Sums of squares for the gap of a 5-state chain with a matrix-product ground state

On an infinite chain with the states |0⟩, |1⟩, |2⟩, |3⟩, |4⟩, Ω has amplitudes ⋯A(s₁)A(s₂)⋯, where
A(0) = [[1,0,0], [0,1,1], [0,1,1]]
A(1) = [[0,1,−1], [1,0,0], [1,0,0]]
A(2) = [[0,1,−1], [1,0,0], [−1,0,0]]
A(3) = [[0,1,1], [1,0,0], [−1,0,0]]
A(4) = [[1,0,0], [0,−1,1], [0,1,−1]]
In H = Σhᵢ, each h projects 2 adjacent sites on the kernel of their density matrix in Ω. Bound the bulk gap Δ.

All bounds are rounded outwards (lower ones down, upper ones up). The percentage width comes from the printed bounds, as does the percentage after “at least”, which is rounded down.

The entries of A(s₁)A(s₂) give the 2-site states that occur in Ω:
(1,1): |00⟩ + |04⟩ + 2|12⟩ + 2|13⟩ + 2|22⟩ + 2|23⟩ + 2|31⟩ + |40⟩ + |44⟩
(1,2): |01⟩ + |02⟩ + |03⟩ − 2|14⟩ − 2|24⟩ + 2|30⟩ + |41⟩ + |42⟩ + |43⟩
(1,3): −|01⟩ − |02⟩ + |03⟩ + 2|14⟩ + 2|24⟩ + 2|30⟩ − |41⟩ − |42⟩ + |43⟩
(2,1): 2|01⟩ + |10⟩ + |14⟩ + |20⟩ + |24⟩ + |30⟩ + |34⟩ − 2|42⟩ − 2|43⟩
(2,2): 2|00⟩ + |11⟩ + |12⟩ + |13⟩ + |21⟩ + |22⟩ + |23⟩ + |31⟩ + |32⟩ + |33⟩ + 2|44⟩
(2,3): 2|00⟩ − |11⟩ − |12⟩ + |13⟩ − |21⟩ − |22⟩ + |23⟩ − |31⟩ − |32⟩ + |33⟩ − 2|44⟩
(3,1): 2|01⟩ + |10⟩ + |14⟩ − |20⟩ − |24⟩ − |30⟩ − |34⟩ + 2|42⟩ + 2|43⟩
(3,2): 2|00⟩ + |11⟩ + |12⟩ + |13⟩ − |21⟩ − |22⟩ − |23⟩ − |31⟩ − |32⟩ − |33⟩ − 2|44⟩
(3,3): 2|00⟩ − |11⟩ − |12⟩ + |13⟩ + |21⟩ + |22⟩ − |23⟩ + |31⟩ + |32⟩ − |33⟩ + 2|44⟩
They span 9 of 25 dimensions. Products of length 2 span all 3×3 matrices and 3 sites have exactly 9 zero-energy states. So on any longer stretch those differ only by their end indices, and Ω is the infinite chain's only one. The range of h, split into the parts P that it does not mix, is the orthogonal complement, spanned by these orthogonal vectors (squared norms in brackets):
P₁: φ₁ = |04⟩ − |40⟩ (2); φ₂ = |21⟩ − |32⟩ (2); φ₃ = |22⟩ − |31⟩ (2); φ₄ = |04⟩ + |11⟩ − |12⟩ + |40⟩ (4); φ₅ = |00⟩ − 2|13⟩ + |22⟩ + |31⟩ − |44⟩ (8); φ₆ = |04⟩ − |11⟩ + |12⟩ − 2|23⟩ + 2|33⟩ + |40⟩ (12); φ₇ = |04⟩ − |11⟩ + |12⟩ + 3|21⟩ − |22⟩ + |23⟩ − |31⟩ + 3|32⟩ − |33⟩ + |40⟩ − 2|44⟩ (30); φ₈ = 15|00⟩ + 16|04⟩ − 16|11⟩ + 16|12⟩ − 30|13⟩ − 12|21⟩ − 21|22⟩ + 16|23⟩ − 21|31⟩ − 12|32⟩ − 16|33⟩ + 16|40⟩ + 33|44⟩ (4920)
P₂: φ₉ = |02⟩ − |41⟩ (2); φ₁₀ = |20⟩ − |34⟩ (2); φ₁₁ = |02⟩ − |10⟩ + |14⟩ + |41⟩ (4); φ₁₂ = |03⟩ − |20⟩ − |34⟩ − |43⟩ (4); φ₁₃ = |01⟩ + |03⟩ − |10⟩ − |14⟩ + |24⟩ − |30⟩ − |42⟩ + |43⟩ (8); φ₁₄ = |01⟩ − |02⟩ − 2|03⟩ − 2|10⟩ − |20⟩ − |24⟩ + |30⟩ − |34⟩ − |41⟩ − |42⟩ (16); φ₁₅ = |01⟩ − |03⟩ − |10⟩ − |14⟩ + 3|24⟩ + |30⟩ + 3|42⟩ − |43⟩ (24); φ₁₆ = |01⟩ − 3|02⟩ + 4|03⟩ − 4|10⟩ + 2|14⟩ + 3|20⟩ − 3|24⟩ − |30⟩ + 3|34⟩ − 3|41⟩ + 3|42⟩ − 2|43⟩ (96)

The transfer map E(X) = ΣA(s)XA(s)ᵀ is [[2,3,−1,−1,3], [3,2,0,0,2], [−1,0,2,2,0], [−1,0,2,2,0], [3,2,0,0,2]] on X₁₁,X₂₂,X₂₃,X₃₂,X₃₃ and [[0,2,3,−1], [2,0,−1,−1], [3,−1,0,2], [−1,−1,2,0]] on X₁₂,X₁₃,X₂₁,X₃₁. From x²(x − 4)(x² + 2x − 12)(x² − 2x − 4)(x² − 6x − 12) = 0 its top eigenvalue is λ = 3 + √21, with left eigenvector L = [[1,0,0], [0,0.8374,−0.2791], [0,−0.2791,0.8374]] and right R = [[1,0,0], [0,0.8374,−0.2791], [0,−0.2791,0.8374]]. The next in modulus is −4.61, so the correlation length is 2.01.

Upper bound. Superpose, with phases zˣ = e^(ikx), the states in which site x has B in place of A, where B(0) = 0, B(1) = 4e₁₁, B(2) = 4e₁₁, B(3) = 3e₁₁, B(4) = −2e₁₂ + 2e₁₃ − 3e₂₁ + 2e₃₁ in matrix units eᵢⱼ. A term of H feels only the copies with B under it, and each φ contributes (from unrounded λ, L and R, here and below):
φ | N = ⟨φ|BA + zAB⟩ | tr(N†LNR)/‖φ‖²
φ₁ | −2ze₁₂ + 2ze₁₃ + (3−z)e₂₁ + (−2−z)e₃₁ | 12.14 − 0.5583 cos k
φ₂ | e₁₂ − e₁₃ | 1.117
φ₃ | e₁₂ − e₁₃ | 1.117
φ₄ | −2ze₁₂ + 2ze₁₃ + (−3−z)e₂₁ + (2−z)e₃₁ | 6.071 + 0.2791 cos k
φ₅ | (−5+2z)e₁₂ + (−11−2z)e₁₃ + (3−3z)e₂₁ + (−2−9z)e₃₁ | 21.88 + 6.699 cos k
φ₆ | (−2−2z)e₁₂ + (−2+2z)e₁₃ + (−3−z)e₂₁ + (2−z)e₃₁ | 2.396 + 0.09304 cos k
φ₇ | (7+2z)e₁₂ + (−5−2z)e₁₃ + (3+5z)e₂₁ + (−2−7z)e₃₁ | 6.206 + 3.982 cos k
φ₈ | (−203−98z)e₁₂ + (−5+98z)e₁₃ + (−147−205z)e₂₁ + (98−7z)e₃₁ | 25.21 + 20.99 cos k
φ₉ | 3e₂₂ − 3e₂₃ − 2e₃₂ + 2e₃₃ | 15.89
φ₁₀ | (1+z)e₁₁ + 2ze₂₂ − 2ze₂₃ − 2ze₃₂ + 2ze₃₃ | 10.97 + 1.000 cos k
φ₁₁ | 3ze₁₁ + (−3−2z)e₂₂ + (3+2z)e₂₃ + (2−2z)e₃₂ + (−2+2z)e₃₃ | 12.69 + 1.247 cos k
φ₁₂ | (−3+z)e₁₁ + (3+2z)e₂₂ + (3−2z)e₂₃ + (−2−2z)e₃₂ + (−2+2z)e₃₃ | 11.46 − 1.500 cos k
φ₁₃ | (−7+6z)e₁₁ − 6e₂₃ + 4ze₃₂ + (4−4z)e₃₃ | 20.33 − 16.11 cos k
φ₁₄ | (−12−8z)e₁₁ + (6+4z)e₂₂ + (−6−4z)e₂₃ + (−4−4z)e₃₂ + (4+4z)e₃₃ | 25.93 + 24.47 cos k
φ₁₅ | −e₁₁ + (−6−4z)e₂₂ + (12+4z)e₂₃ + (4+8z)e₃₂ + (−8−8z)e₃₃ | 20.52 + 18.08 cos k
φ₁₆ | −6e₁₁ + (6−4z)e₂₂ + (6+4z)e₂₃ + (−4−4z)e₃₂ + (−4+4z)e₃₃ | 1.453
The sum 195.4 + 58.67 cos k, over λ²tr(LR) = 147.1, is the energy per site: 0.9295 at k = π. Copies 0,1,2,3 sites apart overlap by 3.31, −0.794, 1.10, −0.489, and the Fourier sum of all overlaps is the squared norm per site, 9.912. So Δ ≤ 0.0938. The single mode Σₓe^(ikx)(Oₓ − ⟨O⟩)Ω with O = |0⟩⟨0| and k = 0 gives 0.359. Optimizing B on 1, 2, 3 sites (36, 180, 900 parameters, 6 s) gives Δ ≤ 0.0821, 0.0718, 0.0710 at k = π.

Lower bounds. Let εₘ be the least nonzero level of m consecutive terms with open ends. Terms more than 1 apart commute, so their products are ≥ 0, and ‖h‖ ≤ 1. Squaring the block and adding its translates, as Knabe did, then gives Δ ≥ (mεₘ − 1)/(m − 1), which no length below makes positive. More flexibly, a semidefinite program makes Σᵢⱼhᵢhⱼ/(m − |i − j|) − γΣhᵢ/m + Y⊗1 − 1⊗Y ≥ 0 on the block, where Y acts on the excited states of m − 1 terms, within each class of strings that they connect. Over all translates Y cancels and only distant products are missing, so H² ≥ γH and Δ ≥ γ.
m | largest matrix | εₘ ≥ | unknowns in Y | γ | seconds
2 | 63 | 0.1102 | 72 | fails (≈ −0.58) | 0.07
3 | 313 | 0.1080 | 3423 | 0.00577 | 14

What mattered at m = 3. Each version of that inequality is limited by a worst block state (uncertified), whose products at distance 0, 1, … add up to about the best γ, in units of its energy. With Y = 0 it has 23.4, 53.2, 23.4% of its energy on successive terms, whereas Y forces equal shares.
version | % of its energy in the leading parts of h | products by distance | γ
Y = 0 | P₁: 52, P₂: 48 | 1.000, −1.355, 0.074 | none
no products beyond distance 1 | P₁: 67, P₂: 33 | 1.000, −1.294 | none
full | P₁: 61, P₂: 39 | 1.0000, −1.0738, 0.0796 | 0.00577
The best trial state puts 34, 66% of its energy in P₁, P₂.

So 0.00577 ≤ Δ ≤ 0.0710, a width of 92% of the upper bound. The level ε₃ exceeds Δ by at least 52%. A ring of 6 sites has gap 0.0700 (uncertified).